Counting the vibrational levels of ¹⁵N–⁴He

Let ρ = r/(3.4 Å) > 0 be the scaled separation in ¹⁵N–⁴He, and u = 1/ρ. Without rotation, in cm⁻¹,

H = −B d²/dρ² + V, B = 0.4615, V = −8.7u⁶ − 48.7u⁸ + 44.5u¹⁰.

B belongs to the reduced mass 3.16 daltons. V was fitted to counterpoise-corrected CCSD(T) energies in a diffuse triple-zeta basis from 3.0 to 6.9 Å (rms error 0.7% of the depth), so its coefficients are not the true long-range constants. The rounded numbers define H, whose continuum starts at 0.

Bound the number N of negative eigenvalues, and the scattering length of this model. All claims are about this model, not about experiment.

Bounds on the scattering length, and figures marked "at least" or "at most", are rounded outwards (lower ones down, upper ones up).

The substitution ψ(ρ) = ρφ(u) turns ⟨H⟩/B into ∫(φ′² + qφ²)du, where bound states have φ(0) = 0, and

q = V/(Bu⁴) ≈ −18.85u² − 105.5u⁴ + 96.42u⁶.

The long tail is now a finite well, since q ≥ 0 beyond u ≈ 1.11835. Bargmann's bound is the integral of u|q| over that well, about 7.37 + 34.41 − 29.49 = 12.29, so N ≤ 12.

The curve Au¹⁰ − Cu⁶ is solvable at zero energy, by u·exp(−√(A/B)u⁴/4) times Laguerre polynomials, and gains a level each time C/√(AB) passes 5, 13, 21, …. It lies under V for A = 18 and C = 31.08, as 22.38 − 48.7u² + 26.5u⁴ ≥ 0. Then C/√(AB) = 10.78, so N ≤ 1.

By Sturm's oscillation theorem, N is the number of nodes of the solution of φ″ = qφ that decays into the repulsive wall; it need not vanish at u = 0. Enclose q between staircases and integrate from a point beyond which q ≥ 0. The higher staircase, started with φ = 0, raises H and can only lose nodes. The lower one, started with φ′ = 0, can only gain them. On 8 steps of 0.14, with the phase 0.14√(−q) of each step in units of π:

u | q at most | phase | nodes so far | q at least | phase | nodes so far
1.12 to 0.98 | 0.7 | – | 0 | −30.1 | 0.24 | 0
0.98 to 0.84 | −30 | 0.24 | 0 | −33.3 | 0.26 | 0
0.84 to 0.7 | −23.2 | 0.21 | 0 | −32 | 0.25 | 1
0.7 to 0.56 | −13.3 | 0.16 | 0 | −23.3 | 0.22 | 1
0.56 to 0.42 | −6 | 0.11 | 1 | −13.4 | 0.16 | 1
0.42 to 0.28 | −2 | 0.06 | 1 | −6.1 | 0.11 | 1
0.28 to 0.14 | −0.4 | 0.03 | 1 | −2.1 | 0.06 | 1
0.14 to 0 | 0 | – | 1 | −0.5 | 0.03 | 1

These staircases give 1 ≤ N ≤ 1. Once the two counts agree, no level crosses zero between the staircases, and the scattering length −3.4φ′(0)/φ(0) Å lies between theirs. Starting from u = 1.6:

steps | N | scattering length (Å) | time
16 | 1 | [1.9, 5.6] | 20 ms
64 | 1 | [3.57, 4.39] | 80 ms
256 | 1 | [3.88, 4.10] | 10 ms
1024 | 1 | [3.966, 4.018] | 50 ms

So ¹⁵N–⁴He has exactly 1 vibrational level in this model. Bargmann's integral is 12.3 times that, and the solvable curve is sharp. The semiclassical count, the integer part of ∫√(−q)du/π + 3/8 = 1.516, is right. Gribakin and Flambaum's estimate of the length is 3.38636(1 − tan 1.0162071π) = 3.214 Å, which is too low by at least 0.75 Å. Some other isotopes, with 1024 steps:

pair | B | semiclassical | N | scattering length (Å)
¹⁴N–³He | 0.5875 | 1.39 | 1 | [5.118, 5.159]
¹⁵N–³He | 0.5808 | 1.39 | 1 | [5.066, 5.107]
¹⁴N–⁴He | 0.4684 | 1.51 | 1 | [4.044, 4.095]

Gaps and ratios use the printed bounds unless stated. Intermediate decimals and uncertified values are each rounded from full precision.